Delsarte–Yudin bounds for 17 particles on the sphere S⁵ with the attractive–repulsive power law r⁴ − 2r³

N = 17 classical particles lie on the unit sphere in ℝ⁶, and r is the chord between two. The energy E sums r⁴ − 2r³ over all 136 pairs, and E₀ is its minimum. Particles may coincide.

Bounds are rounded outwards (lower ones down, upper ones up). Gaps and the slack on the trial come from the printed bounds.

Write r⁴ − 2r³ as f(t), with t = x·y = 1 − r²/2. The zonal polynomials of S⁵ are P₁ = t, P₂ = (6t² − 1)/5, P₃ = (8t³ − 3t)/5, P₄ = (80t⁴ − 48t² + 3)/35, P₅ = (24t⁵ − 20t³ + 3t)/7, … By the addition theorem, each structure factor S_k = 1 + (2/17) Σ_pairs P_k(t) is a sum of squares. For h = Σ c_k P_k,
E = 144.5 c₀ − 8.5 h(1) + Σ_pairs (f − h) + 8.5 Σ_(k≥1) c_k S_k,
so E₀ ≥ 144.5 c₀ − 8.5 h(1) if h ≤ f and c₁, c₂, … ≥ 0. Numerically f = −1.35 + 0.336 P₁ + 1.48 P₂ − 0.272 P₃ − 0.0903 P₄ − 0.0401 P₅ − 0.0209 P₆ + … The negative P₃ term rules out h = f.

Linear programs find h, and interval arithmetic proves h ≤ f. The dual optimum (uncertified) gives a particle w partners at each contact point t, and its first negative S_k shows the least degree worth trying next.
degree | t (w) with w ≥ 0.01 | f(t) | lower bound | next S_k ≤ −0.002 (k ≤ 14) | seconds
1 | −0.063 (16) | −1.68 | −228.5 | S₂ = −2.1 | 0.06
2 | −0.167 (14.6), 1 (1.4) | −1.684, 0 | −208.58 | – | 0.07

The best of 300 descents puts the particles on 7 sites, to within r = 0.02: 3 sites holding 3 and 4 sites holding 2. Pairs of sites lie at t = −0.185 (×6), −0.162 (×12), −0.148 (×3). Its S_k start 0.17, 0.10, 3.8, 3.3, 1.7, 2.3. Its verified energy gives −208.58 ≤ E₀ ≤ −207.16. Random positions average −184.11, so the correlation energy (the amount that the upper bound saves) is 23.05. Relative to the correlation energy, the gap is 93% at degree 1 and 6.2% at 2.

A short certificate is exactly
h = −1.4436 + 0.292 P₁ + 1.151 P₂,
with h ≤ f proved on 16 subintervals. It has h(1) = −0.0006 against f(1) = 0, so E₀ ≥ −208.60. Its slack on the trial is 1.44. From unrounded values, the S_k supply 97.8% of that, including S₁ (29.3%) and S₂ (68.5%). The table shares out the rest, assigning the trial's pairs to the nearest local minimum of f − h.
t | P₁, P₂ | f | h | pairs | share of slack
−0.167 | −0.167, −0.167 | −1.6840 | −1.6840 | 123 | 1.7%
1 | 1, 1 | 0 | −0.0006 | 13 | 0.5%

The same h gives E₀ ≥ −0.7218N² + 0.0003N for every N.
N | lower | trial's sites × occupancy | upper
15 | −162.401 | 1×3 + 6×2 | −161.677
16 | −184.78 | 2×3 + 5×2 | −183.58
17 | −208.60 | 3×3 + 4×2 | −207.16
18 | −233.86 | 4×3 + 3×2 | −232.43
19 | −260.57 | 5×3 + 2×2 | −259.37

Must particles come close? If all pairs have r ≥ r₀, h ≤ f is only needed there, and degree 14 gives E ≥ −208.00 for r₀ = 0.2, E ≥ −207.41 for r₀ = 0.3 and E ≥ −206.71 for r₀ = 0.4. The last exceeds the upper bound, so every ground state has a pair with r < 0.4.